Raising a lower bound with batches of operators: 10 electrons in 8 orbitals of formyl chloride with its C–Cl bond stretched to 2.85 Å

Formyl chloride (CHClO, SMILES O=CCl), with its C–Cl bond stretched from 1.74 to 2.85 Å. It lies in the xy plane. Bond lengths in Å: O–C 1.18. We keep 10 electrons in 8 localized RHF/6-31G orbitals, and freeze the other 22. Filled in the mean field: 1 = σ(O–C), 2 = σ(C–Cl), 3 = πz(O–C), 4 = pz(Cl), 5 = p(Cl). Empty: 6 = πz*(O–C), 7 = σ*(O–C–Cl), 8 = σ*(O–C).

Let a_p and b_p remove an up and a down electron from orbital p, and E_pq = a_p†a_q + b_p†b_q. Then H = Σ h_pq E_pq + ½ Σ (pq|rs) (E_pq E_rs − δ_qr E_ps) is defined by these rounded integrals, with h_pq = h_qp and (pq|rs) = (qp|rs) = (rs|pq). Any others are set to zero. That can drop small repulsion integrals. With that and the rounding, this H is only a model of the active space. Energies are in millihartree.
h11 = −4729, h22 = −3260, h33 = −3565, h44 = −3185, h55 = −3186, h66 = −3155, h77 = −3297, h88 = −2954, h12 = 36, h15 = −9, h17 = −3, h18 = −181, h25 = 11, h27 = −12, h28 = 49, h34 = 5, h36 = −114, h46 = −7, h57 = 2, h58 = 7, h78 = 109
(11|11) = 917, (11|22) = 245, (11|33) = 649, (11|44) = 159, (11|55) = 159, (11|66) = 581, (11|77) = 493, (11|88) = 762, (22|22) = 410, (22|33) = 222, (22|44) = 389, (22|55) = 389, (22|66) = 256, (22|77) = 328, (22|88) = 253, (33|33) = 605, (33|44) = 153, (33|55) = 153, (33|66) = 530, (33|77) = 418, (33|88) = 584, (44|44) = 516, (44|55) = 460, (44|66) = 169, (44|77) = 249, (44|88) = 164, (55|55) = 517, (55|66) = 169, (55|77) = 249, (55|88) = 165, (66|66) = 561, (66|77) = 454, (66|88) = 563, (77|77) = 469, (77|88) = 486, (88|88) = 694
(12|12) = 5, (13|13) = 78, (16|16) = 28, (17|17) = 22, (18|18) = 171, (24|24) = 22, (25|25) = 22, (26|26) = 7, (27|27) = 105, (28|28) = 8, (36|36) = 163, (37|37) = 12, (38|38) = 33, (45|45) = 28, (47|47) = 7, (57|57) = 7, (67|67) = 21, (68|68) = 43, (78|78) = 37
(11|12) = −23, (11|15) = 6, (11|17) = −12, (11|18) = 101, (11|27) = 133, (11|28) = −30, (11|34) = −4, (11|36) = 73, (11|46) = −15, (11|58) = 8, (22|12) = 6, (22|17) = 6, (22|18) = −24, (22|27) = −51, (22|28) = 6, (22|36) = −35, (22|46) = 7, (22|78) = −9, (33|12) = −13, (33|18) = 88, (33|27) = 105, (33|28) = −22, (33|34) = −4, (33|36) = 108, (33|46) = −14, (33|58) = 6, (33|78) = −5, (44|12) = 4, (44|18) = −10, (44|27) = −106, (44|28) = 9, (44|36) = −17, (44|46) = 18, (44|58) = −8, (44|78) = −8, (55|12) = 4, (55|18) = −10, (55|27) = −106, (55|28) = 9, (55|36) = −16, (55|46) = 15, (55|58) = −9, (55|78) = −8, (66|12) = −6, (66|27) = 123, (66|28) = −14, (66|36) = −10, (66|46) = −15, (66|58) = 6, (66|78) = 4, (77|17) = 7, (77|18) = −19, (77|27) = 88, (77|28) = −10, (77|36) = −25, (77|46) = −7, (77|78) = −5, (88|12) = −15, (88|15) = 4, (88|17) = −8, (88|18) = 60, (88|27) = 132, (88|28) = −24, (88|36) = 40, (88|46) = −15, (88|58) = 7, (88|78) = −4
(12|17) = 8, (12|18) = −12, (12|36) = −9, (12|78) = −7, (13|16) = 8, (13|26) = −7, (13|38) = 11, (13|67) = −4, (13|68) = 50, (16|38) = 29, (16|67) = 5, (16|68) = −6, (17|28) = −5, (17|78) = −9, (18|27) = −15, (18|28) = −10, (18|34) = −4, (18|36) = 127, (18|78) = −8, (23|37) = 5, (23|67) = −5, (24|47) = −12, (25|57) = −12, (26|37) = −5, (26|67) = 11, (26|68) = −6, (27|28) = −9, (27|36) = −17, (27|46) = −10, (27|58) = 5, (28|36) = −10, (28|78) = 15, (34|36) = −6, (36|78) = −10, (37|67) = −6, (67|68) = −5

E₀ is the lowest energy of this finite-basis H for 10 electrons with total spin 0. ⟨H⟩ is linear in the moments γ_pq = ⟨E_pq⟩ and Γ(pq|rs) = ⟨E_pq E_rs⟩ − δ_qr γ_ps, the spin-free one- and two-electron reduced density matrices (RDMs). As H is real, we can take the state to be real, with γ_pq = γ_qp and Γ(pq|rs) = Γ(rs|pq) = Γ(qp|sr). Minimizing ⟨H⟩ over all values of the moments that meet a chosen set of necessary conditions is a semidefinite program, and gives a lower bound (the variational 2-RDM method, or bootstrap).

Our operators are the excitations E_pq, the triplet excitations M_pq = √6 b_p†a_q, the singlet pairs S_pq = b_q a_p + b_p a_q, the triplet pairs T_pq = √6 a_q a_p, the hole pairs S† and T†, and c_p = √2 a_p and c†. The square roots only clear fractions. Averaging a state over all directions of its spin leaves γ and Γ unchanged, so we always do so, for trial states too. Then γ and Γ determine the averages of our operators' products.

The N-representability conditions that we impose are:
- Sum rules, two for the number of electrons and one for the total spin: Σ γ_pp = 10, Σ_r Γ(pq|rr) = 9γ_pq and Σ_r Γ(pr|rq) = −3γ_pq.
- Box bounds: 0 ≤ γ_pp ≤ 2, 0 ≤ Γ(pp|qq) ≤ 4, and any other γ is within ±1 and Γ within ±2.
- ⟨A†A⟩ ≥ 0 for each single operator A above.
- The square O†O has ⟨O†O⟩ ≥ 0 for every real combination O of the operators in a chosen basis, so that their moment matrix ⟨A†B⟩ is positive semidefinite. It has a block for each type of operator, and the constant 1 counts as type E. Complete blocks give the P (S, T), Q (S†, T†) and G (E, M) conditions.

This H is small enough to diagonalize, so we do that first. To make a trial state, we take the main kets of the exact lowest state, and optimize and round their amplitudes. This trial state, which we don't normalize, gives an upper bound. In its kets, pq creates the singlet pair a_p†b_q† + a_q†b_p†, and pp creates a_p†b_p†.
ψ = 500|11 22 33 44 55⟩ − 96|11 33 44 55 77⟩ − 89|11 22 44 55 66⟩ + 38|11 27 33 44 55⟩ − 24|22 33 44 55 88⟩ − 19|11 22 36 44 55⟩ + 17|11 44 55 66 77⟩ − 15|18 22 36 44 55⟩ + 11|13 22 44 55 68⟩ − 8|11 22 33 46 55⟩ − 8|11 22 44 55 88⟩ − 8|11 23 44 55 67⟩ + 8|11 33 44 55 78⟩ + 7|11 27 33 46 55⟩ − 6|18 22 44 55 66⟩ + 6|22 44 55 66 88⟩ − 5|11 22 33 44 58⟩ + 5|11 36 44 55 77⟩ + 5|33 44 55 77 88⟩ − 4|11 22 44 55 77⟩ − 4|11 27 44 55 66⟩ − 4|11 33 46 55 77⟩ − 4|22 33 44 55 66⟩ − 3|11 28 33 44 55⟩ + 3|11 28 36 44 55⟩ − 3|12 33 44 55 78⟩ + 3|18 36 44 55 77⟩ − 3|22 33 44 55 77⟩ − 2|13 44 55 68 77⟩ + 2|18 22 33 44 55⟩ − 2|27 33 44 55 88⟩ − |18 27 36 44 55⟩
Its energy is U ≈ −21363.247, and its correlation energy, counted from its first ket, is 80. The orbitals hold 1.99, 1.92, 1.93, 2.00, 2.00, 0.07, 0.08 and 0.01 electrons. By the gap we mean U minus the lower bound, and by a gain or loss a rise or fall of the lower bound. We also solve with complete blocks beforehand, and use that bound and E₀ to judge our progress and decide when to stop.

We start from 64 operators, and add 35 by a quick search that, after each solve, takes the candidate with the highest estimated gain per operator. That gives this basis:
Complete blocks: S, T
Block E: E11, E12, E17, E18, E22, E27, E28, E33, E34, E36, E44, E46, E51, E52, E55, E58, E63, E66, E77, E81, E88
Block M: M13, M16, M31, M32
Block S†: S11†, S22†, S23†, S27†, S33†, S37†, S44†, S55†
Block T†: T24†, T47†
The bound is then −21496.8.

For a large molecule, one solve for each operator is too slow, so here we add batches of up to 10. A candidate is an operator or small group that would give its block a negative eigenvalue at the minimizer, and its square is that of the lowest eigenvector. In each round we shortlist up to 80 candidates, by cheap estimates that use ψ. Choices are made before rounding, and ties or very near ties are broken arbitrarily. Gains, losses and computed bounds follow from the rounded gaps, so a very small gain or loss shows as zero. Moments, matrix entries, weights and other diagnostics are each rounded from unrounded values, so they can disagree in the last digits, or show as zero when small. Numbers are computed in floating point unless they are called proved. Proved bounds are rounded outwards, and the windows between them come from the printed numbers, as do percentages. By the minimizer we mean the optimal moments, taken near their analytic centre if they aren't unique.

If a square averages to −v at the minimizer, forcing it up to zero should raise the bound by about kv²/2, where k is its stiffness. A new operator often gains more than that, since it allows other squares too. One extra solve gives the stiffness of every square: 1/k = gᵀ(∇²Φ)⁻¹g, where g is the gradient of that average with respect to the independent moments, and Φ = −μ Σ log det is the interior-point solver's barrier, summed over the blocks and scalar inequalities, at the central path's point with μ = gap/200.

Candidates can overlap, if they push the minimizer the same way. With C_ij = g_iᵀ(∇²Φ)⁻¹g_j, the overlap of two is C_ij/√(C_ii C_jj), and a batch's joint estimate is the maximum of w·v − wᵀCw/2 over weights w ≥ 0. We fill batches in several ways: by violation per operator, by estimate per operator, by whatever adds most to the joint estimate per operator, and by estimate within each of the two most promising blocks, if that gives a full batch that is new. To offset the factors √6, we divide the violations in blocks M, T and T† by 3 before comparing them. We then solve again for each batch and keep the best. The gains of single candidates and pairs are shown only for comparison, and the pairs are mostly those with the lowest and highest overlaps.

The dual solution is a certificate: it writes ⟨H⟩ as the bound plus nonnegative terms, such as weighted squares. A term's slack is its value in ψ, so the slacks add up to the gap and show where the bound, or ψ, falls short. In a tight certificate, an operator's square can therefore have a large weight only if the operator nearly annihilates ψ. A certificate's split into squares isn't unique, so squares that we quote in different places can come from different splits.

Round 1. The gap is 133.6.
Slack in each block or other part of the certificate, leaving out any that rounds to zero: single operators 6, E 56, M 2, S 50, S† 5, T 15.
Terms with most slack, taking at most one from each block: the square of E11 + 0.89 E27 − 0.81 E44 − 0.79 E55 + … with weight 89 has 23; the square of S77 + 0.63 S27 + 0.42 S88 + 0.39 S22 + … with weight 57 has 18; the square of T67 − 0.39 T26 + 0.22 T24 − 0.16 T38 + … with weight 23 has 8.
The off-diagonal moments that lower the minimizer's energy most, relative to ψ, are Γ(11|27) = −0.20 (0.22 in ψ; coefficient 266 in ⟨H⟩, counting every term with this moment), Γ(27|33) = −0.18 (0.22 in ψ; coefficient 210 in ⟨H⟩) and Γ(27|66) = −0.26 (0.00 in ψ; coefficient 246 in ⟨H⟩).
The candidates in any of the batches:
add | lowest eigenvector of the enlarged matrix | eigenvalue −v | eigenvector's square in ψ | k | kv²/2 | gain
E15 | 0.7 E15 − 0.4 E52 − 0.3 E12 − 0.2 E55 + … | −1.1 | 0.01 | 3.1 | 1.9 | 2.2
E21 | 0.7 E21 − 0.4 E51 − 0.4 E34 − 0.2 E46 + … | −1.2 | 0.10 | 2.2 | 1.6 | 6.2
E25 | 0.7 E25 + 0.4 E34 − 0.3 E51 + 0.2 E27 + … | −1.2 | 0.07 | 2.0 | 1.4 | 2.8
E32, E35, E45 | 0.7 E45 − 0.5 E32 + 0.5 E35 | −3.0 | 0.04 | 1.0 | 4.5 | 0.3
E43 | 0.7 E43 + 0.4 E52 − 0.4 E12 − 0.2 E46 + … | −1.4 | 0.13 | 1.8 | 1.8 | 5.1
E57 | 0.7 E57 + 0.4 E44 − 0.3 E11 + 0.3 E34 + … | −1.4 | 0.03 | 2.4 | 2.4 | 2.3
E72 | 0.5 E46 − 0.5 E72 − 0.3 E52 − 0.3 E51 + … | −0.61 | 0.35 | 13 | 2.4 | 42.1
E75 | 0.5 E75 + 0.5 E44 − 0.4 E11 + 0.3 E36 + … | −0.83 | 0.56 | 3.2 | 1.1 | 1.4
M26 | 0.6 M13 + 0.6 M26 − 0.5 M31 − 0.2 M32 + … | −0.58 | 0.073 | 13 | 2.2 | 4.2
M41 | 0.7 M41 − 0.5 M13 − 0.4 M16 + 0.3 M31 + … | −3.0 | 0.04 | 0.49 | 2.2 | 1.3
S12† | 0.7 S12† − 0.6 S55† − 0.4 S44† + 0.2 S22† + … | −1.7 | <0.01 | 0.76 | 1.1 | 2.2
S13† | 0.7 S13† + 0.6 S37† − 0.4 S23† | −0.72 | 0.030 | 5.6 | 1.5 | 1.2
S15† | 0.7 S15† + 0.6 S44† + 0.3 S22† + 0.2 S11† + … | −1.9 | 0.01 | 0.52 | 0.9 | 1.8
S16† | 0.7 S16† − 0.7 S23† − 0.04 S37† | −0.63 | 0.005 | 22 | 4.4 | 7.2
S34† | 0.7 S34† + 0.6 S11† − 0.3 S44† + 0.08 S33† + … | −1.6 | 0.01 | 1.0 | 1.3 | 2.6
S46† | 0.7 S11† + 0.7 S46† − 0.1 S33† + 0.06 S27† + … | −1.1 | 0.01 | 2.9 | 1.8 | 1.3
S47† | 0.7 S47† + 0.7 S37† + 0.2 S23† | −0.54 | 0.034 | 11 | 1.6 | 1.3
S66† | 0.7 S33† + 0.6 S11† + 0.3 S66† − 0.1 S22† + … | −0.37 | 0.16 | 75 | 5.1 | 7.0
S77† | 0.9 S22† − 0.3 S27† + 0.3 S77† + 0.2 S11† + … | −0.31 | 0.11 | 110 | 5.3 | 7.9
S88† | 0.9 S11† + 0.3 S33† + 0.1 S88† − 0.09 S44† + … | −0.054 | 0.031 | 1000 | 1.5 | 2.1
T37† | 0.7 T37† + 0.7 T47† + 0.2 T24† | −0.81 | 0.11 | 3.9 | 1.3 | 1.3
T67† | 0.9 T24† − 0.3 T47† + 0.3 T67† | −0.45 | 0.45 | 24 | 2.4 | 3.5
Some pairs of them:
one | other | overlap | gain from both
E25 | S47† | 0.02 | 4.0
E57 | E75 | 0.82 | 4.5
M41 | S34† | 0.87 | 4.0
S47† | T37† | −0.35 | 2.5
The batches:
filled by | candidates | sum of estimates | joint estimate | gain
most violated | S15†; S12†; S34†; E43; E57; E25; E21; S46†; E15; M41 | 16.4 | 9.4 | 22.7
highest estimates | S77†; S66†; S16†; E57; E72; T67†; M41; M26; E43; E15 | 30.1 | 25 | 72.6
best joint estimate | S77†; S66†; S16†; E72; E57; S47†; T37†; T67†; M41; S88† | 28.6 | 27 | 70.2
block S† only | S77†; S66†; S16†; S46†; S47†; S88†; S13†; S34†; S12†; S15† | 24.5 | 22 | 31.1
block E only | E57; E72; E43; E15; E21; E25; E32, E35, E45; E75 | 17.1 | 11 | 63.2
We keep E15, E43, E57, E72, M26, M41, S16†, S66†, S77† and T67†.

Round 2. The gap is 61.0.
Slack by part: single operators 5, E 27, M 1, S 20, S† 4, T 4.
Terms with most slack: the square of E18 + 0.64 E36 + 0.5 E11 + 0.48 E33 + … with weight 142 has 13; the square of S68 + 0.72 S38 + 0.23 S13 + 0.12 S16 + … with weight 102 has 5.
The candidates in any of the batches:
add | eigenvector | −v | in ψ | k | kv²/2 | gain
M24 | 0.7 M24 + 0.7 M41 + 0.2 M13 − 0.2 M26 + … | −2.4 | 0.12 | 0.10 | 0.3 | 0.5
M38 | 0.7 M38 − 0.6 M13 − 0.3 M16 + 0.2 M26 + … | −0.32 | 0.019 | 23 | 1.2 | 5.0
M42 | 0.7 M42 + 0.6 M32 + 0.3 M31 − 0.3 M26 + … | −2.0 | 0.09 | 0.75 | 1.5 | 1.4
M53 | 0.7 M53 + 0.7 M32 + 0.09 M41 + 0.09 M16 + … | −2.0 | 0.10 | 0.17 | 0.3 | 0.0
S12† | 0.7 S12† − 0.7 S44† + 0.2 S22† − 0.03 S27† + … | −1.6 | <0.01 | 0.19 | 0.2 | 3.2
S14† | 0.7 S14† − 0.6 S23† − 0.3 S16† + … | −1.0 | <0.01 | 0.72 | 0.4 | 0.4
S15† | 0.7 S15† − 0.5 S22† − 0.4 S44† − 0.04 S27† + … | −1.1 | 0.02 | 0.24 | 0.1 | 0.1
S18† | 0.7 S18† + 0.6 S33† + 0.4 S44† + 0.1 S66† + … | −0.21 | 0.011 | 30 | 0.7 | 0.9
S24† | 0.7 S24† − 0.7 S23† + 0.08 S16† + … | −1.5 | <0.01 | 1.4 | 1.6 | 1.0
S25† | 0.7 S25† − 0.6 S33† − 0.3 S44† + 0.2 S22† + … | −1.6 | 0.02 | 0.44 | 0.6 | 3.2
S26† | 0.7 S26† + 0.6 S23† − 0.4 S16† − 0.06 S37† | −0.41 | 0.040 | 29 | 2.4 | 4.7
S28† | 0.7 S11† − 0.6 S28† − 0.4 S33† + 0.2 S44† + … | −0.18 | 0.042 | 30 | 0.5 | 0.8
S35† | 0.7 S23† − 0.7 S35† + 0.2 S16† + 0.03 S37† | −0.79 | 0.003 | 1.4 | 0.4 | 0.0
S38† | 0.7 S16† − 0.5 S37† + 0.5 S38† − 0.2 S23† | −0.034 | 0.038 | 1000 | 0.6 | 1.4
S45† | 0.7 S45† + 0.7 S23† − 0.07 S37† + 0.03 S16† | −0.65 | 0.003 | 0.49 | 0.1 | 0.0
S67† | 0.9 S23† − 0.4 S16† − 0.2 S67† + 0.09 S37† | −0.084 | 0.063 | 250 | 0.9 | 2.1
S88† | 0.9 S11† + 0.3 S33† + 0.1 S88† − 0.08 S44† + … | −0.053 | 0.022 | 2400 | 3.4 | 3.8
T13† | 0.7 T13† + 0.6 T24† − 0.3 T47† + … | −0.27 | 0.004 | 3.1 | 0.1 | 0.0
T14† | 0.7 T14† + 0.7 T24† − 0.2 T47† + 0.05 T67† | −0.45 | 0.009 | 7.3 | 0.7 | 0.9
T16† | 0.7 T24† − 0.7 T16† + 0.2 T47† + 0.06 T67† | −0.15 | 0.029 | 5.7 | 0.1 | 0.0
T17†, T27† | 0.7 T17† − 0.7 T27† | −0.57 | 0.023 | 31 | 5.0 | 3.8
T17†, T27†, T57† | 0.7 T27† − 0.5 T57† − 0.4 T17† | −1.0 | 0.01 | 18 | 9.0 | 8.1
T23† | 0.7 T24† + 0.7 T23† − 0.03 T47† + … | −1.3 | 0.01 | 1.3 | 1.1 | 0.7
T26† | 0.8 T24† − 0.6 T26† + 0.2 T47† + 0.04 T67† | −0.32 | 0.085 | 6.7 | 0.3 | 0.7
T35† | 0.7 T35† − 0.7 T24† + 0.07 T47† + … | −0.52 | <0.001 | 0.56 | 0.1 | 0.0
T37† | 0.6 T37† + 0.6 T47† − 0.6 T24† − 0.03 T67† | −0.15 | 0.082 | 4.2 | <0.1 | 0.1
c2†, c5† | 0.7 c5† − 0.7 c2† | −0.18 | 0.039 | 380 | 6.2 | 3.3
Some pairs of them:
one | other | overlap | gain from both
M24 | S12† | 0.98 | 3.7
S24† | T23† | 0.95 | 1.0
T13† | T14† | −0.06 | 1.4
T23† | T37† | −0.23 | 0.9
The batches:
filled by | candidates | sum of estimates | joint estimate | gain
most violated | S12†; S25†; S24†; S15†; S14†; M24; S35†; M42; M53; S45† | 5.5 | 3.7 | 8.9
highest estimates | S88†; c2†, c5†; T17†, T27†, T57†; S26†; S24†; M42; M38 | 25.3 | 19 | 18.3
best joint estimate | S88†; c2†, c5†; T17†, T27†; S24†; S26†; M38; S28†; S38† | 20.9 | 20 | 20.7
block S† only | S88†; S26†; S24†; S67†; S18†; S38†; S25†; S28†; S35†; S14† | 11.5 | 11 | 17.7
block T† only | T17†, T27†, T57†; T23†; T14†; T26†; T13†; T35†; T16†; T37† | 11.4 | 10 | 12.8
We keep M38, S24†, S26†, S28†, S38†, S88†, T17†, T27†, c2† and c5†. Since M38 takes an electron from the nearly empty σ*(O–C), it nearly annihilates ψ, and its square averages to only 0.019 there. The new certificate has M38 in the square of M16 − M38 − 0.19 M26 + 0.19 M32 + …, with weight 21, and its cross terms with M38 supply 85 of the coefficient 100 of Γ(13|86) in ⟨H⟩.

Round 3. The gap is 40.3.
Terms with most slack: the square of E18 + 0.85 E36 + 0.49 E33 + 0.44 E11 + … with weight 163 has 8; the square of S68 + 0.56 S38 + 0.19 S13 − 0.06 S67 + … with weight 127 has 3.9.
Off the diagonal, the energy is lowered most by Γ(11|27) = 0.10 (0.22 in ψ; coefficient 266 in ⟨H⟩), Γ(27|66) = −0.08 (0.00 in ψ; coefficient 246 in ⟨H⟩), Γ(27|33) = 0.14 (0.22 in ψ; coefficient 210 in ⟨H⟩) and Γ(18|18) = −0.18 (−0.10 in ψ; coefficient 171 in ⟨H⟩).
The candidates in any of the batches:
add | eigenvector | −v | in ψ | k | kv²/2 | gain
E13, E54 | 0.7 E13 − 0.7 E54 | −1.3 | 0.01 | 0.28 | 0.2 | 0.0
E25 | 0.7 E25 − 0.5 E12 − 0.5 E17 − 0.2 E46 + … | −0.69 | 0.053 | 0.72 | 0.2 | 0.4
E78 | 0.7 E78 − 0.3 E36 − 0.3 E33 + 0.3 E44 + … | −0.086 | 0.019 | 160 | 0.6 | 2.1
M24 | 0.7 M24 + 0.7 M41 + 0.2 M13 − 0.1 M16 + … | −3.1 | 0.13 | 0.053 | 0.3 | 0.0
M37 | 0.7 M13 + 0.7 M37 + 0.1 M41 + 0.1 M32 + … | −0.89 | 0.018 | 0.93 | 0.4 | 0.3
M54 | 0.7 M54 + 0.7 M13 − 0.1 M16 + 0.1 M41 + … | −1.3 | 0.01 | 0.25 | 0.2 | 0.0
S12† | 0.7 S44† − 0.7 S12† + … | −2.0 | <0.01 | 0.11 | 0.2 | 0.2
S13† | 0.7 S13† + 0.5 S26† − 0.3 S24† + 0.3 S23† + … | −0.28 | 0.027 | 8.0 | 0.3 | 1.8
S14† | 0.7 S14† − 0.6 S23† − 0.2 S16† − 0.1 S24† + … | −1.0 | <0.01 | 0.36 | 0.2 | 0.0
S15† | 0.7 S15† − 0.6 S22† + 0.3 S33† − 0.2 S27† + … | −1.2 | 0.06 | 0.14 | 0.1 | 0.1
S17† | 0.7 S17† − 0.7 S33† − 0.1 S66† + 0.05 S22† + … | −0.63 | 0.009 | 2.2 | 0.4 | 0.6
S35† | 0.7 S35† − 0.6 S24† − 0.4 S16† − 0.2 S23† + … | −0.75 | 0.003 | 0.48 | 0.1 | 0.1
S36† | 0.7 S36† − 0.4 S22† + 0.4 S11† + 0.3 S33† + … | −0.10 | 0.012 | 31 | 0.2 | 1.3
S45† | 0.7 S45† − 0.7 S23† + 0.04 S26† + 0.03 S16† + … | −1.4 | <0.01 | 0.27 | 0.3 | 0.0
S48† | 0.7 S48† − 0.5 S16† + 0.4 S38† + 0.3 S24† + … | −0.051 | 0.017 | 96 | 0.1 | 0.1
S56† | 0.7 S56† + 0.6 S23† − 0.3 S24† − 0.05 S26† + … | −0.46 | 0.002 | 1.2 | 0.1 | 0.0
S67† | 0.7 S23† + 0.4 S37† + 0.4 S24† − 0.1 S67† + … | −0.026 | 0.028 | 760 | 0.3 | 0.8
T12† | 0.7 T12† − 0.7 T27† − 0.2 T17† | −0.13 | 0.003 | 30 | 0.3 | 0.4
T14†, T35† | 0.7 T35† − 0.6 T14† − 0.3 T24† − 0.08 T47† + … | −1.5 | <0.01 | 0.28 | 0.3 | 0.0
T18† | 0.7 T18† − 0.6 T17† − 0.3 T27† | −0.038 | 0.016 | 230 | 0.2 | 0.2
T23†, T45† | 0.7 T45† − 0.7 T23† + 0.1 T47† + 0.03 T24† + … | −1.4 | 0.01 | 0.27 | 0.3 | 0.0
T26† | 0.7 T24† + 0.5 T26† − 0.5 T47† + … | −0.13 | 0.057 | 29 | 0.2 | 0.7
T36† | 0.7 T17† − 0.7 T36† − 0.03 T27† | −0.20 | 0.022 | 32 | 0.6 | 0.5
T37† | 0.7 T47† + 0.7 T37† − 0.3 T24† − 0.05 T67† | −0.26 | 0.10 | 6.1 | 0.2 | 0.4
T57† | 0.7 T27† − 0.7 T57† + 0.1 T17† | −0.25 | 0.002 | 8.7 | 0.3 | 0.4
Some pairs of them:
one | other | overlap | gain from both
M37 | S17† | 0.99 | 0.8
S13† | S36† | −0.14 | 3.3
S45† | T23†, T45† | 0.98 | 0.0
S56† | T57† | −0.02 | 0.5
The batches:
filled by | candidates | sum of estimates | joint estimate | gain
most violated | S12†; S45†; S15†; M24; S14†; S35†; E25; E13, E54; S17† | 2.0 | 1.6 | 1.7
highest estimates | T36†; E78; S17†; M37; S13†; T12†; T57†; S67†; S45†; T26† | 3.7 | 3.1 | 8.2
best joint estimate | T36†; E78; S17†; S67†; T57†; S13†; S45†; M24; T12†; M54 | 3.6 | 3.4 | 7.4
block S† only | S17†; S13†; S67†; S45†; S12†; S14†; S36†; S35†; S56†; S48† | 2.2 | 2.3 | 7.1
block T† only | T36†; T12†; T57†; T26†; T37†; T18†; T14†, T35†; T23†, T45† | 2.4 | 2.2 | 4.8
We keep E78, M37, S13†, S17†, S45†, S67†, T12†, T26†, T36† and T57†. Since E78 takes an electron from the nearly empty σ*(O–C), it nearly annihilates ψ, and its square averages to only 0.014 there. The new certificate has E78 in the square of E18 + 0.9 E36 + 0.62 E28 − 0.51 E78 + 0.27 E63 + …, with weight 46, and its cross terms with E78 supply −13 of the coefficient −20 of Γ(36|78) in ⟨H⟩.

Round 4. The gap is 32.1.
The candidates in any of the batches:
add | eigenvector | −v | in ψ | k | kv²/2 | gain
E13, E54 | 0.7 E13 − 0.7 E54 | −1.3 | 0.01 | 0.22 | 0.2 | 0.0
E21 | 0.7 E21 + 0.6 E52 + 0.3 E46 − 0.1 E36 + … | −1.1 | 0.04 | 0.40 | 0.2 | 2.3
E25 | 0.7 E12 + 0.7 E25 − 0.1 E17 − 0.06 E63 + … | −1.0 | 0.05 | 0.35 | 0.2 | 0.2
E31, E45 | 0.7 E45 − 0.7 E31 | −1.3 | 0.04 | 0.22 | 0.2 | 0.0
M56 | 0.7 M56 + 0.6 M13 − 0.3 M32 + 0.2 M31 + … | −0.51 | 0.025 | 1.5 | 0.2 | 0.3
S12† | 0.7 S44† − 0.7 S12† − 0.06 S28† − 0.06 S27† + … | −0.84 | 0.004 | 0.10 | <0.1 | 0.3
S14† | 0.7 S14† − 0.7 S23† + 0.2 S13† − 0.1 S16† + … | −1.3 | <0.01 | 0.24 | 0.2 | 0.2
S15† | 0.7 S15† + 0.7 S22† − 0.2 S44† − 0.1 S33† + … | −2.2 | 0.02 | 0.087 | 0.2 | 0.1
S25† | 0.7 S25† − 0.5 S44† − 0.4 S33† − 0.03 S66† + … | −1.6 | 0.01 | 0.094 | 0.1 | 0.2
S35† | 0.7 S35† − 0.7 S16† + 0.1 S37† − 0.1 S23† + … | −0.45 | 0.005 | 2.9 | 0.3 | 0.3
S36† | 0.7 S36† − 0.6 S44† + 0.3 S22† + 0.2 S33† + … | −0.15 | 0.008 | 17 | 0.2 | 1.8
S47† | 0.7 S47† − 0.4 S13† − 0.3 S24† + 0.3 S37† + … | −0.18 | 0.009 | 5.8 | 0.1 | 1.7
S48† | 0.7 S48† + 0.6 S13† + 0.3 S38† − 0.2 S24† + … | −0.10 | 0.007 | 28 | 0.1 | 0.4
S56† | 0.7 S56† − 0.6 S13† + 0.3 S45† − 0.2 S24† + … | −0.42 | 0.005 | 1.9 | 0.2 | 0.1
S58† | 0.7 S58† + 0.5 S44† − 0.5 S33† − 0.1 S66† + … | −0.27 | 0.005 | 3.1 | 0.1 | 0.1
S68† | S13† + 0.2 S68† + 0.05 S37† − 0.03 S26† + … | −0.047 | 0.014 | 3000 | 3.3 | 4.7
T13† | 0.8 T13† − 0.6 T26† + 0.04 T47† + … | −0.38 | 0.10 | 24 | 1.7 | 1.3
T14†, T23†, T35† | 0.7 T14† − 0.5 T35† + 0.4 T23† + 0.3 T26† + … | −1.9 | 0.02 | 0.21 | 0.4 | 0.2
T15† | 0.7 T15† − 0.5 T36† + 0.5 T27† + … | −0.37 | 0.002 | 0.40 | <0.1 | 0.1
T18† | 0.7 T18† − 0.6 T12† + 0.3 T36† − 0.2 T27† + … | −0.036 | 0.0016 | 610 | 0.4 | 1.5
T28† | 0.6 T12† − 0.5 T27† + 0.5 T36† + 0.3 T28† + … | −0.042 | 0.024 | 130 | 0.1 | 0.6
T37† | 0.7 T47† + 0.6 T37† − 0.3 T26† − 0.2 T24† + … | −0.27 | 0.081 | 6.5 | 0.2 | 0.8
T46† | 0.7 T46† + 0.5 T12† + 0.5 T36† + … | −0.40 | 0.002 | 0.43 | <0.1 | 0.9
T48† | 0.6 T24† + 0.6 T47† − 0.4 T26† − 0.3 T48† + … | −0.022 | 0.027 | 110 | <0.1 | 0.2
Some pairs of them:
one | other | overlap | gain from both
E13, E54 | E31, E45 | 1.00 | 0.1
E21 | E25 | 0.95 | 2.5
M56 | T15† | −0.20 | 0.3
S12† | T15† | 0.00 | 0.3
The batches:
filled by | candidates | sum of estimates | joint estimate | gain
most violated | S15†; S25†; S14†; E21; E25; S12†; E13, E54; E31, E45 | 1.3 | 0.8 | 3.1
highest estimates | S68†; T13†; T18†; S35†; E21; T37†; S15†; M56; S14†; S36† | 6.9 | 5.8 | 10.0
best joint estimate | S68†; T13†; S35†; E21; S36†; T37†; S47†; S14†; S56†; S25† | 6.5 | 6.2 | 11.3
block S† only | S68†; S35†; S15†; S14†; S36†; S56†; S48†; S25†; S58†; S47† | 4.8 | 4.7 | 9.9
block T† only | T13†; T18†; T37†; T14†, T23†, T35†; T28†; T46†; T15†; T48† | 2.8 | 2.5 | 3.7
We keep E21, S14†, S25†, S35†, S36†, S47†, S56†, S68†, T13† and T37†.

Round 5. The gap is 20.79.
Slack by part: single operators 0.8, E 6.0, M 0.5, S 4.7, S† 6.3, T 1.7, T† 0.8.
Terms with most slack: the square of E18 + 0.67 E36 + 0.34 E11 + 0.24 E33 + … with weight 287 has 2.8; the square of S37† − 0.44 S16† − 0.27 S38† + 0.25 S23† + … with weight 34 has 2.5.
Off the diagonal, the energy is lowered most by Γ(11|27) = 0.17 (0.22 in ψ; coefficient 266 in ⟨H⟩), Γ(27|66) = −0.05 (0.00 in ψ; coefficient 246 in ⟨H⟩), Γ(18|18) = −0.16 (−0.10 in ψ; coefficient 171 in ⟨H⟩) and Γ(36|36) = −0.40 (−0.34 in ψ; coefficient 163 in ⟨H⟩).
The candidates in any of the batches:
add | eigenvector | −v | in ψ | k | kv²/2 | gain
E14, E45 | 0.7 E45 + 0.7 E14 | −0.65 | 0.007 | 0.18 | 0.04 | 0.00
E25 | 0.7 E17 + 0.6 E25 − 0.2 E36 − 0.2 E18 + … | −0.24 | 0.039 | 1.0 | 0.03 | 0.18
E41, E54 | 0.7 E41 + 0.7 E54 | −0.64 | 0.001 | 0.18 | 0.04 | 0.00
E75 | 0.6 E17 + 0.5 E28 + 0.4 E18 − 0.1 E75 + … | −0.020 | 0.024 | 240 | 0.05 | 0.33
E85 | 0.8 E17 − 0.4 E55 + 0.4 E27 + 0.07 E85 + … | −0.0094 | 0.016 | 1300 | 0.06 | 0.48
M14, M45 | 0.7 M45 − 0.7 M14 + 0.2 M13 + 0.1 M37 + … | −2.1 | 0.02 | 0.021 | 0.05 | 0.00
M24 | 0.7 M24 − 0.7 M32 − 0.2 M31 − 0.2 M37 + … | −1.1 | 0.22 | 0.024 | 0.01 | 0.00
M54 | 0.7 M54 − 0.7 M41 + 0.2 M31 + … | −2.0 | 0.01 | 0.021 | 0.04 | 0.00
M68 | 0.6 M68 − 0.6 M13 + 0.4 M41 − 0.1 M38 + … | −0.016 | 0.014 | 130 | 0.02 | 0.10
S15† | 0.7 S15† + 0.7 S44† + 0.1 S27† − 0.09 S33† + … | −1.3 | <0.01 | 0.047 | 0.04 | 0.28
S34† | 0.7 S34† + 0.6 S22† − 0.2 S55† + 0.2 S17† + … | −0.86 | 0.022 | 0.056 | 0.02 | 0.06
S58† | 0.7 S58† + 0.6 S44† − 0.4 S33† − 0.08 S66† + … | −0.23 | 0.001 | 2.0 | 0.05 | 0.07
S78† | 0.9 S22† − 0.3 S27† + 0.3 S11† − 0.07 S78† + … | −0.0081 | 0.0060 | 3200 | 0.10 | 0.35
T14† | 0.7 T13† − 0.7 T14† + 0.2 T24† − 0.1 T26† + … | −0.018 | 0.029 | 53 | 0.01 | 0.02
T15† | 0.7 T15† − 0.7 T27† − 0.2 T36† + … | −0.26 | 0.002 | 0.79 | 0.03 | 0.01
T16† | 0.7 T16† − 0.4 T37† − 0.3 T47† + 0.3 T24† + … | −0.0078 | 0.060 | 150 | <0.01 | 0.02
T18† | 0.8 T18† − 0.6 T17† + 0.2 T36† − 0.1 T12† + … | −0.017 | 0.012 | 890 | 0.13 | 0.32
T23† | 0.6 T23† − 0.6 T13† − 0.4 T24† + 0.3 T37† + … | −0.044 | 0.042 | 60 | 0.06 | 0.18
T28† | 0.9 T27† − 0.3 T57† − 0.3 T28† + 0.2 T17† + … | −0.019 | 0.011 | 620 | 0.11 | 0.35
T35† | 0.8 T35† + 0.6 T26† − 0.2 T47† − 0.1 T37† + … | −0.095 | 0.077 | 2.5 | 0.01 | 0.06
T48† | 0.6 T13† + 0.6 T48† − 0.5 T47† + 0.2 T24† + … | −0.016 | 0.012 | 79 | 0.01 | 0.06
T56† | 0.8 T56† + 0.5 T47† − 0.2 T26† − 0.2 T37† + … | −0.021 | 0.021 | 22 | <0.01 | 0.02
T68† | 0.9 T13† + 0.4 T24† + 0.09 T37† − 0.03 T68† + … | −0.0035 | 0.017 | 480 | <0.01 | 0.01
Some pairs of them:
one | other | overlap | gain from both
E14, E45 | E41, E54 | 1.00 | 0.00
E14, E45 | S15† | 0.99 | 0.28
M14, M45 | T18† | 0.00 | 0.32
M68 | T18† | −0.20 | 0.49
The batches:
filled by | candidates | sum of estimates | joint estimate | gain
most violated | S15†; S34†; M54; M24; M14, M45; E14, E45; E41, E54 | 0.24 | 0.07 | 0.33
highest estimates | T18†; T28†; S78†; T23†; E85; S58†; E75; S15†; M54; E25 | 0.67 | 0.50 | 2.07
best joint estimate | T18†; T28†; S78†; T23†; S58†; E75; M68; M54; E85; S34† | 0.64 | 0.56 | 2.19
block T† only | T18†; T28†; T23†; T15†; T35†; T48†; T14†; T56†; T16†; T68† | 0.36 | 0.33 | 1.22
We keep E75, E85, M54, M68, S34†, S58†, S78†, T18†, T23† and T28†.

Round 6. The gap is 18.60.
The candidates in any of the batches:
add | eigenvector | −v | in ψ | k | kv²/2 | gain
E13, E42 | 0.7 E42 + 0.7 E13 | −0.90 | 0.008 | 0.091 | 0.04 | 0.00
E14, E32 | 0.7 E14 + 0.7 E32 | −0.88 | 0.041 | 0.091 | 0.04 | 0.00
E71 | 0.6 E46 − 0.6 E28 − 0.3 E36 + 0.09 E71 + … | −0.013 | 0.015 | 180 | 0.02 | 0.17
E82 | 0.8 E17 + 0.4 E36 + 0.2 E18 − 0.06 E82 + … | −0.0063 | 0.0062 | 1400 | 0.03 | 0.37
E87 | 0.7 E36 + 0.5 E12 + 0.3 E33 − 0.2 E87 + … | −0.0050 | 0.0072 | 2900 | 0.04 | 0.18
M14 | 0.7 M14 − 0.7 M32 + … | −2.6 | 0.12 | 0.032 | 0.11 | 0.01
M23 | 0.7 M41 − 0.7 M23 + … | −2.6 | 0.12 | 0.032 | 0.11 | 0.01
M24 | 0.7 M31 − 0.7 M24 + 0.07 M41 + 0.03 M54 + … | −2.5 | 0.22 | 0.032 | 0.10 | 0.01
M42 | 0.7 M42 − 0.7 M13 − 0.1 M26 + … | −2.8 | 0.01 | 0.033 | 0.13 | 0.01
M47 | 0.7 M47 + 0.7 M54 − 0.1 M16 − 0.05 M26 + … | −0.81 | 0.002 | 0.11 | 0.04 | 0.01
M67 | 0.6 M16 − 0.5 M68 − 0.4 M38 − 0.2 M67 + … | −0.0082 | 0.021 | 410 | 0.01 | 0.16
M83 | 0.8 M16 + 0.4 M32 − 0.3 M54 − 0.06 M83 + … | −0.017 | 0.033 | 57 | 0.01 | 0.12
S12† | 0.7 S12† + 0.7 S34† + 0.06 S44† + … | −1.8 | <0.01 | 0.10 | 0.16 | 0.92
S46† | 0.7 S46† + 0.6 S22† − 0.2 S55† + 0.2 S17† + … | −0.29 | 0.005 | 0.75 | 0.03 | 0.13
S57† | 0.7 S57† − 0.7 S44† + 0.2 S33† − 0.05 S25† + … | −0.58 | <0.001 | 0.23 | 0.04 | 0.81
T48† | 0.6 T48† − 0.6 T47† − 0.4 T23† + 0.3 T13† + … | −0.025 | 0.010 | 35 | 0.01 | 0.08
T68† | 0.9 T13† − 0.3 T23† + 0.2 T24† − 0.03 T68† + … | −0.0059 | 0.0068 | 820 | 0.01 | 0.10
Some pairs of them:
one | other | overlap | gain from both
E13, E42 | E14, E32 | −0.54 | 0.01
M14 | M23 | 1.00 | 0.01
M23 | M67 | 0.00 | 0.17
M24 | M42 | 1.00 | 0.01
The batches:
filled by | candidates | sum of estimates | joint estimate | gain
most violated | S12†; M42; M14; M23; M24; S57†; E13, E42; E14, E32 | 0.73 | 0.21 | 1.77
highest estimates | S12†; M42; M14; M23; M24; S57†; E87; M47; S46†; E82 | 0.79 | 0.30 | 2.32
best joint estimate | S12†; S57†; E87; S46†; E82; E71; T48†; T68†; M83; M67 | 0.36 | 0.35 | 2.66
We keep E71, E82, E87, M67, M83, S12†, S46†, S57†, T48† and T68†.

Round 7. The gap is 15.94.
The candidates in any of the batches:
add | eigenvector | −v | in ψ | k | kv²/2 | gain
E13, E45 | 0.7 E45 + 0.7 E13 | −0.21 | 0.008 | 0.073 | <0.01 | 0.00
E24, E56 | 0.8 E56 + 0.6 E24 | −0.19 | 0.035 | 1.2 | 0.02 | 0.01
E25 | 0.8 E46 − 0.6 E25 − 0.05 E77 + 0.05 E17 + … | −0.20 | 0.033 | 1.3 | 0.03 | 0.07
E64 | 0.9 E52 + 0.2 E27 − 0.2 E58 − 0.1 E64 + … | −0.033 | 0.033 | 19 | 0.01 | 0.15
M14 | 0.8 M38 + 0.6 M14 − 0.2 M16 − 0.1 M54 + … | −0.030 | 0.023 | 3.7 | <0.01 | 0.00
M35 | 0.7 M13 − 0.6 M35 − 0.4 M16 + 0.05 M31 + … | −0.27 | 0.087 | 0.051 | <0.01 | 0.00
M42 | 0.7 M42 − 0.5 M38 + 0.3 M16 + 0.2 M13 + … | −0.020 | 0.0070 | 0.94 | <0.01 | 0.01
M45 | 0.7 M45 + 0.7 M16 + 0.06 M38 − 0.04 M83 + … | −0.58 | 0.003 | 0.16 | 0.03 | 0.00
M47 | 0.8 M47 + 0.6 M13 − 0.2 M68 + 0.1 M38 + … | −0.034 | 0.0083 | 0.36 | <0.01 | 0.03
M48 | 0.7 M48 + 0.6 M13 − 0.2 M38 − 0.2 M41 + … | −0.042 | 0.0089 | 2.7 | <0.01 | 0.01
M53 | 0.7 M53 − 0.6 M41 − 0.4 M31 − 0.03 M68 + … | −0.41 | 0.034 | 0.035 | <0.01 | 0.00
M56 | 0.7 M56 + 0.7 M41 + 0.08 M31 + … | −0.60 | 0.004 | 0.16 | 0.03 | 0.01
M61 | 0.8 M54 − 0.5 M38 − 0.2 M41 + 0.1 M61 + … | −0.069 | 0.047 | 4.0 | 0.01 | 0.08
M86 | 0.6 M38 − 0.6 M68 − 0.4 M54 − 0.2 M86 + … | −0.0047 | 0.011 | 150 | <0.01 | 0.01
S15† | 0.7 S15† − 0.6 S46† + 0.3 S33† + 0.2 S34† + … | −0.46 | 0.002 | 0.27 | 0.03 | 0.08
S18† | 0.7 S18† + 0.6 S44† − 0.5 S34† + 0.2 S36† + … | −0.052 | 0.0056 | 5.2 | 0.01 | 0.31
S48† | 0.7 S48† − 0.6 S35† + 0.2 S23† − 0.1 S37† + … | −0.063 | 0.0023 | 7.7 | 0.02 | 0.11
T14† | 0.7 T14† + 0.6 T48† − 0.3 T47† − 0.2 T13† + … | −0.014 | 0.0035 | 140 | 0.01 | 0.06
T15† | 0.7 T36† − 0.7 T15† − 0.1 T27† − 0.04 T17† + … | −0.080 | 0.0031 | 0.42 | <0.01 | 0.01
T16† | 0.7 T48† − 0.6 T13† + 0.3 T23† − 0.2 T16† + … | −0.0020 | 0.0065 | 210 | <0.01 | 0.03
T25† | 0.7 T25† + 0.6 T36† + 0.2 T57† − 0.2 T27† + … | −0.047 | 0.0024 | 0.42 | <0.01 | 0.48
T35† | 0.7 T48† + 0.7 T35† + 0.1 T13† − 0.09 T26† + … | −0.048 | 0.0037 | 6.4 | 0.01 | 0.01
T38† | 0.7 T13† − 0.6 T48† − 0.3 T23† − 0.1 T38† + … | −0.0026 | 0.0047 | 260 | <0.01 | 0.04
T45† | 0.8 T45† + 0.6 T26† − 0.05 T37† − 0.05 T47† + … | −0.40 | 0.086 | 0.32 | 0.03 | 0.04
T46† | 0.7 T46† + 0.5 T57† + 0.4 T36† − 0.2 T12† + … | −0.014 | 0.0013 | 2.3 | <0.01 | 0.01
T56† | 0.7 T56† + 0.5 T47† − 0.4 T48† − 0.2 T26† + … | −0.020 | 0.0051 | 31 | 0.01 | 0.03
T58† | 0.7 T18† − 0.7 T57† + 0.2 T58† + 0.2 T27† + … | −0.0012 | 0.0032 | 600 | <0.01 | 0.02
Some pairs of them:
one | other | overlap | gain from both
E24, E56 | T45† | 1.00 | 0.04
E25 | T45† | 1.00 | 0.09
M47 | M48 | −0.52 | 0.04
T25† | T58† | 0.00 | 0.49
The batches:
filled by | candidates | sum of estimates | joint estimate | gain
most violated | S15†; E25; M56; M45; M53; T45†; E13, E45; E24, E56 | 0.17 | 0.07 | 0.18
highest estimates | S15†; M56; M45; E25; T45†; S48†; T14†; E24, E56; E64 | 0.21 | 0.10 | 0.41
best joint estimate | S15†; E25; S48†; T14†; M56; M45; S18†; T56†; T15†; T58† | 0.17 | 0.12 | 0.60
block T† only | T45†; T14†; T35†; T56†; T15†; T38†; T25†; T16†; T58†; T46† | 0.06 | 0.06 | 1.33
block M only | M56; M45; M61; M53; M48; M35; M86; M14; M47; M42 | 0.07 | 0.05 | 0.21
We keep T14†, T15†, T16†, T25†, T35†, T38†, T45†, T46†, T56† and T58†. The new certificate has T38† in the square of T16† + 0.4 T38† + 0.05 T23† − 0.04 T37† + …, with weight 96, and its cross terms with T38† supply 78 of the coefficient 100 of Γ(13|68) in ⟨H⟩.

With 70 operators added, the bound is −21377.86 and the gap is 14.61. We stop here, because none of the batches that we try next would close even a twentieth of the gap.

Gains from completing one block: E → 2.66; M → 5.38; S† → 0.38; T† → 0.17.
Completing every block, which gives all of P, Q and G, would leave a gap of 5.62. Adding the T1 and T2 conditions as well, ⟨O†O + OO†⟩ ≥ 0 for every cubic O, would leave 0.918.

The sum-of-squares certificate for the conditions that we chose, rounded to rational numbers and verified in exact arithmetic, proves E₀ ≥ −21377.86. These are some of its main squares:
weight | operator | slack
515 | E18 + 0.3 E36 + 0.13 E63 + 0.13 E11 + … | 1.4
170 | E36 + 0.2 E63 + 0.14 E11 + 0.13 E33 + … | 0.8
129 | S11† + 0.15 S33† + 0.09 S88† − 0.08 S58† + … | 0.9
103 | E27 − 0.58 E44 + 0.57 E11 − 0.47 E55 + … | 0.4
97 | T16† + 0.4 T38† + 0.05 T23† − 0.04 T37† + … | 0.8
93 | S22† − 0.67 S27† + 0.15 S77† + 0.07 S28† + … | 0.2
To see why E18 and E63 go together, note that E18|18 22 36 44 55⟩ = 2 E63|11 22 33 44 55⟩ and E18|13 22 44 55 68⟩ = −E63|11 22 33 44 55⟩. In ψ, |18 22 36 44 55⟩, |13 22 44 55 68⟩ and |11 22 33 44 55⟩ have amplitudes −15, 11 and 500, so they cancel in E18 + 0.082 E63. Its square averages to 0.0055 in ψ, against 0.018 for E18 alone.
Note that E36|11 22 44 55 66⟩ = E63|11 22 33 44 55⟩. These kets have amplitudes −89 and 500 in ψ, so they cancel in E36 + 0.18 E63. Its square averages to 0.020 in ψ, against 0.080 for E36 alone.
Note that S11†|22 33 44 55 88⟩ = S88†|11 22 33 44 55⟩. These kets have amplitudes −24 and 500 in ψ, so they cancel in S11† + 0.048 S88†. Its square averages to 0.00047 in ψ, against 0.010 for S11† alone.

With the trial state, we have proved −21377.86 ≤ E₀ ≤ −21363.24, a window of 14.62, or 18% of ψ's correlation energy. Our earlier diagonalization gave E₀ ≈ −21364.02, so the lower bound is off by 13.84 and the upper by 0.78.